The transverse-field Ising model on a 16-site fragment of the kagome lattice, at Γ = 1.5

With Pauli matrices on 16 sites, H = C − Γ Σ Xᵢ and C = Σ J ZᵢZⱼ over 24 bonds:
J = −1 on the path 4–5–…–9, 1–4, 1–5, 2–6, 2–7, 3–8, 3–9, 5–10, 6–10, 7–11, 8–11, 10–12, 10–13, 11–14, 11–15, 12–13, 13–14, 13–16, 14–15, 14–16
Bound the lowest energy E₀.

Bounds are rounded outwards (lower ones down, upper ones up), and the values g(b) are rounded down before they are summed. Errors come from the printed bounds.

C is least, −24, in 2 configurations, such as all up. So −24 − 16×1.5 = −48 ≤ E₀ ≤ −24. Give each site half of its bonds' energy, of size at most ½Σ|J|. Xᵢ anticommutes with that, so E₀ ≥ −8×√(1.5² + 1²) − 8×√(1.5² + 2²) ≥ −34.423.

No off-diagonal element is positive, so E₀ ≥ min Hψ/ψ over configurations, for any ψ > 0 (Barta). Take ψ = r^(C/2) with r = 0.709. If flipping site i raises C by 2bᵢ, then Hψ/ψ = Σ g(bᵢ) with g(b) = −b/2 − 1.5×0.709ᵇ, which is at least −2.38 at b = 4, −1.755 at 2, −1.5 at 0, −1.984 at −2, −3.937 at −4. The worst configuration at each value of C:
C | configurations | down spins of the worst | Hψ/ψ
−24 | 2 | {} | 8g(4) + 8g(2) ≥ −33.08
−20 | 24 | {1} | 7g(4) + 7g(2) + g(0) + g(−2) ≥ −32.429
−16 | 240 | {5} | 5g(4) + 8g(2) + 2g(0) + g(−4) ≥ −32.877
−12 | 1528 | {2,5} | 4g(4) + 7g(2) + 3g(0) + g(−2) + g(−4) ≥ −32.226
−8 | 5700 | {5,13} | 3g(4) + 6g(2) + 5g(0) + 2g(−4) ≥ −33.044
−4 | 13,512 | {3,5,7} | 2g(4) + 5g(2) + 6g(0) + g(−2) + 2g(−4) ≥ −32.393
0 | 20,512 | {5,7,13} | 6g(2) + 7g(0) + 3g(−4) ≥ −32.841
4 | 17,448 | {3,5,7,13} | 3g(2) + 9g(0) + g(−2) + 3g(−4) ≥ −32.56
8 | 6570 | {2,3,5,11,13} | 11g(0) + 2g(−2) + 3g(−4) ≥ −32.279
So Barta's bound is E₀ ≥ −33.08.

The eigenvector certifies −30.78296 ≤ E₀ ≤ −30.78295. It has mean X ≈ 0.57, and weight ≈ 0.22 on the 2 minima of C. Optimized Barta and Rayleigh bounds, with sizes counted after symmetry, and errors from that upper end relative to the 6.78295 that it gains below −24:
  log ψ ∝ C (1 parameter, 0.1 s): −33.052 (33%) and −29.759 (15%)
  a weight per bond (12 parameters, 0.4 s): −32.451 (25%) and −29.857 (14%)
  + ZᵢZⱼ at distance 2 (26 parameters, 2 s): −31.814 (15%) and −30.525 (3.8%)
  + all ZᵢZⱼ (50 parameters, 1 s): −31.442 (9.7%) and −30.657 (1.9%)
  + any function of each bᵢ (58 parameters, 5 s): −31.127 (5.1%) and −30.720 (0.93%)
Minimizing ⟨H⟩ subject only to ⟨O†O⟩ ≥ 0 needs no enumeration. It gives −31.464 (10%; 158 moments) with O spanned by 1 and single Paulis, −31.464 (10%; 390 moments, 0.2 s) with bond ZZ too and −30.865 (1.2%; 2771 moments, 12 s) with all bond strings.

The two simple lower bounds at other fields, each retuned:
Γ | anticommutation ≥ | r | Barta ≥ | E₀ ≤
0.25 | −24.38 | 0.43 | −24.44 | −24.18
1 | −29.21 | 0.6313 | −28.46 | −27.00
3 | −54.15 | 0.8337 | −52.28 | −50.41
10 | −161.99 | 0.9494 | −161.12 | −160.63